Classical Heisenberg spins on the simple cubic lattice, with J₁, J₃, J₄, J₅ and J₆

The infinite simple cubic lattice consists of the integer points (x, y, z), with metric R² = x² + y² + z². Each site has a classical unit vector S in three dimensions, and H = Σ J Sᵢ·Sⱼ, counting each pair once, with couplings labelled by symmetry class.

class | R² | example | pairs per site
1 | 1 | (0,0,0) to (1,0,0) | 3
3 | 3 | (0,0,0) to (1,1,1) | 4
4 | 4 | (0,0,0) to (2,0,0) | 3
5 | 5 | (0,0,0) to (2,1,0) | 12
6 | 6 | (0,0,0) to (2,1,1) | 12

Bound the ground-state energy per site, E₀, for (J₁, J₃, J₄, J₅, J₆) = (6, 3, 6, 5, 2), (3, 1, 1, −1, 1), (−8, 1, 2, 1, 1) and (−8, −2, −1, 1, 1).

Decimal bounds are rounded outwards (lower ones down, upper ones up). Gaps come from the printed bounds.

The Luttinger–Tisza method relaxes |S| = 1 on every site to ⟨|S|²⟩ = 1 on average. The energy is then a quadratic form in Fourier modes, so E₀ ≥ min λ(k), where λ is Λ = ½ Σ J e^(ik·r), summed over the separations r. Here k·r = ux + vy + wz.
Λ = J₁(cos u + cos v + cos w) + 4J₃ cos u cos v cos w + J₄(cos 2u + cos 2v + cos 2w) + 2J₅(cos 2u cos v + cos 2u cos w + cos u cos 2v + cos u cos 2w + cos 2v cos w + cos v cos 2w) + 4J₆(cos 2u cos v cos w + cos u cos 2v cos w + cos u cos v cos 2w)

Symmetric points of the zone give:
k₁ = (0°, 0°, 0°): 3J₁ + 4J₃ + 3J₄ + 12J₅ + 12J₆
k₂ = (180°, 0°, 0°): J₁ − 4J₃ + 3J₄ + 4J₅ − 4J₆
k₃ = (180°, 180°, 0°): 4J₃ + 3J₄ − J₁ − 4J₅ − 4J₆
k₄ = (180°, 180°, 180°): 3J₄ + 12J₆ − 3J₁ − 4J₃ − 12J₅

For (6, 3, 6, 5, 2), in terms of each class's mean C = ⟨Sᵢ·Sⱼ⟩, the energy per site is E = 18C₁ + 12C₃ + 18C₄ + 60C₅ + 24C₆ ≥ −132. A squared sum of the spins a, b, c, … of a cluster is never negative, and averaging it over the cluster's symmetry images constrains these means. Brackets give the classes of its pairs. Elaborate squares can do better than simple ones, but are listed only where they match the best bound from λ.
On the tetrahedron a (−1,0,0), b (1,0,0), c (0,−1,1), d (0,1,1) [ac, ad, bc, bd in class 3; ab, cd in 4], ⟨|a + b + c + d|²⟩ = 4 + 8C₃ + 4C₄, so L₁ = 1 + 2C₃ + C₄ ≥ 0.
On the tetrahedron a (0,0,0), b (2,0,0), c (1,2,0), d (0,0,1) [ad in 1; ab in 4; ac, bc, bd in 5; cd in 6], ⟨|a + b + c + d|²⟩ = 4 + 2C₁ + 2C₄ + 6C₅ + 2C₆, so L₂ = 2 + C₁ + C₄ + 3C₅ + C₆ ≥ 0.
On the tetrahedron a (0,−1,0), b (2,0,0), c (2,0,1), d (0,1,1) [bc in 1; ab, ad, cd in 5; ac, bd in 6], ⟨|a + b + c + d|²⟩ = 4 + 2C₁ + 6C₅ + 4C₆, so L₃ = 2 + C₁ + 3C₅ + 2C₆ ≥ 0. So E + 48 = 6L₁ + 12L₂ + 6L₃ + 6(1 + C₅) ≥ 0.
In floating point, λ = 132, 24, −4, −48 at the symmetric points. The least found is −48, at k₄.
Collinear spins at azimuth k·r on the site at r, with k = (180°, 180°, 180°), all at polar angle 90° (as whenever none is given), have C = (−1, −1, 1, −1, 1) and E = −48. So E₀ = −48. Relative to the size of the upper bound, the gaps were 175% (bonds) and 0 (squares). The lower bound used only ⟨|S|²⟩ = 1, so it holds for every mode. The uniform mode has eigenvalue 132, so at magnetization M, E ≥ −48 + 180M², and a field h ≥ 360, which adds −hM, saturates the spins.

For (3, 1, 1, −1, 1), E = 9C₁ + 4C₃ + 3C₄ − 12C₅ + 12C₆ ≥ −40.
On (0,0,0), (1,0,0), (2,0,0) [ab, bc in 1; ac in 4], L₄ = ⟨|a + b + c|²⟩ = 3 + 4C₁ + 2C₄ ≥ 0.
On a (2,0,−1), b (0,−1,0), c (0,0,0), d (2,0,0), e (0,1,0), f (2,0,1) [ad, bc, ce, df in 1; af, be, cd in 4; ac, bd, cf, de in 5; ab, ae, bf, ef in 6], ⟨|a + b + c + d + e + f|²⟩ = 6 + 8C₁ + 6C₄ + 8C₅ + 8C₆, so L₅ = 3 + 4C₁ + 3C₄ + 4C₅ + 4C₆ ≥ 0.
On a (−1,−1,0), b (0,0,0), c (1,0,0), d (0,1,0) [bc, bd in 1; ab, cd in a further class 2, with R² = 2; ac, ad in 5], ⟨|b + c + d − a|²⟩ = 4 + 4C₁ − 4C₅, so L₆ = 1 + C₁ − C₅ ≥ 0.
On the tetrahedron a (0,0,0), b (1,2,0), c (2,0,1), d (0,1,2) [ab, ac, ad in 5; bc, bd, cd in 6], ⟨|b + c + d − a|²⟩ = 4 − 6C₅ + 6C₆, so L₇ = 2 − 3C₅ + 3C₆ ≥ 0.
On the tetrahedron a (0,−1,0), b (0,1,0), c (1,0,1), d (2,0,1) [cd in 1; ac, bc in 3; ab in 4; ad, bd in 6], ⟨|a + b + c + d|²⟩ = 4 + 2C₁ + 4C₃ + 2C₄ + 4C₆, so L₈ = 2 + C₁ + 2C₃ + C₄ + 2C₆ ≥ 0. So E + 557/36 = (1/4)L₄ + (1/6)L₅ + (16/3)L₆ + (22/9)L₇ + 2L₈ ≥ 0.
Here λ = 16, −6, 4, 14 at the symmetric points. A numerical search suggests the line k = (q, q, q). Along it, with t = cos q, λ = 24t⁴ − 20t³ − 6t² + 21t − 3, which is least at t = −1/2. The least found is −11, at k = (120°, 120°, 120°). A grid of N steps along each reciprocal period misses at most B(2π/N)²/8, where B sums bounds on Λ's second derivatives in those phases. With B = 165, the grids N = 8, 64, 8192 (refined only where needed, in interval arithmetic) have the least λ = −10.0711, −10.9907, −11.0000, and so prove E₀ ≥ −22.8, −11.19, −11.0001, in 0.8 s.
Coplanar spins with k = (120°, 120°, 120°) have C = (−1/2, −1/8, −1/2, 1/4, −1/8) and E = −11. So −11.0001 ≤ E₀ ≤ −11. The gaps were 264% (bonds), 41% (squares) and 0.00091% (Luttinger–Tisza, all from the grid and rounding).

For (−8, 1, 2, 1, 1), E = −24C₁ + 4C₃ + 6C₄ + 12C₅ + 12C₆ ≥ −58.
On the sites of L₇, ⟨|a + b + c + d|²⟩ = 4 + 6C₅ + 6C₆, so L₉ = 2 + 3C₅ + 3C₆ ≥ 0.
On a (1,0,−1), b (0,−1,0), c (0,0,0), d (2,0,0), e (0,1,0), f (1,0,1) [bc, ce in 1; ac, ad, cf, df in 2; ab, ae, bf, ef in 3; af, be, cd in 4; bd, de in 5], ⟨|a − b + c − d − e + f|²⟩ = 6 − 4C₁ − 8C₃ + 2C₄ + 4C₅, so L₁₀ = 3 − 2C₁ − 4C₃ + C₄ + 2C₅ ≥ 0.
On the sites of L₄, L₁₁ = ⟨|a − b + c|²⟩ = 3 − 4C₁ + 2C₄ ≥ 0.
On a (0,−1,0), b (−1,0,0), c (0,0,0), d (0,1,0), e (1,0,1) [ac, bc, cd in 1; ab, bd, ce in 2; ae, de in 3; ad in 4; be in 5], ⟨|a + b − 2c + d + e|²⟩ = 8 − 12C₁ + 4C₃ + 2C₄ + 2C₅, so L₁₂ = 4 − 6C₁ + 2C₃ + C₄ + C₅ ≥ 0.
On the sites of L₅, ⟨|a + b − c − d + e + f|²⟩ = 6 − 8C₁ + 6C₄ − 8C₅ + 8C₆, so L₁₃ = 3 − 4C₁ + 3C₄ − 4C₅ + 4C₆ ≥ 0. So E + 1999/84 = (68/21)L₉ + (9/14)L₁₀ + (5/28)L₁₁ + (23/7)L₁₂ + (4/7)L₁₃ ≥ 0.
Here λ = 10, −6, 10, 26 at the symmetric points. A numerical search suggests the line k = (q, q, q). Along it, with t = cos q, λ = 24t⁴ + 28t³ − 36t − 6, which is least at t = 0.5187. The least found is −19.0283, at k = (58.8°, 58.8°, 58.8°). With B = 192, the grids N = 8, 64, 8192 have the least λ = −18.4853, −19.0145, −19.0283, and so prove E₀ ≥ −33.3, −19.25, −19.0284, in 1 s.
Coplanar spins with k = (58.8°, 58.8°, 58.8°) have C = (0.518027, 0.139014, −0.463296, −0.240000, −0.124326) and E ≤ −19.0282. So −19.0284 ≤ E₀ ≤ −19.0282. The gaps were 205% (bonds), 25% (squares) and 0.0011% (Luttinger–Tisza, all from the grid and rounding).

For (−8, −2, −1, 1, 1), E = −24C₁ − 8C₃ − 3C₄ + 12C₅ + 12C₆ ≥ −59.
On the rectangle a (0,0,0), b (2,0,0), c (0,1,0), d (2,1,0) [ac, bd in 1; ab, cd in 4; ad, bc in 5], ⟨|a − b − c + d|²⟩ = 4 − 4C₁ − 4C₄ + 4C₅, so L₁₄ = 1 − C₁ − C₄ + C₅ ≥ 0.
On the sites of L₆, ⟨|a − b + c + d|²⟩ = 4 − 4C₁ + 4C₅, so L₁₅ = 1 − C₁ + C₅ ≥ 0. So E + 80/3 = (4/3)L₉ + 2L₁₀ + 2L₁₃ + 11L₁₄ + L₁₅ ≥ 0.
Here λ = −11, −3, −11, 29 at the symmetric points. A numerical search suggests the line k = (q, 0, 0). Along it, with t = cos q, λ = 14t² − 4t − 21, which is least at t = 1/7, where it is −149/7. The least found is −149/7, at k = (81.8°, 0°, 0°). With B = 192, the grids N = 8, 64, 8192 have the least λ = −21, −21.2576, −149/7, and so prove E₀ ≥ −35.9, −21.49, −21.2858, in 0.6 s.
Coplanar spins with k = (81.8°, 0°, 0°) have C = (0.714210, 0.142629, 0.346895, 0.061105, −0.224685) and E ≤ −21.2857. So −21.2858 ≤ E₀ ≤ −21.2857. The gaps were 177% (bonds), 25% (squares) and 0.00047% (Luttinger–Tisza, all from the grid and rounding).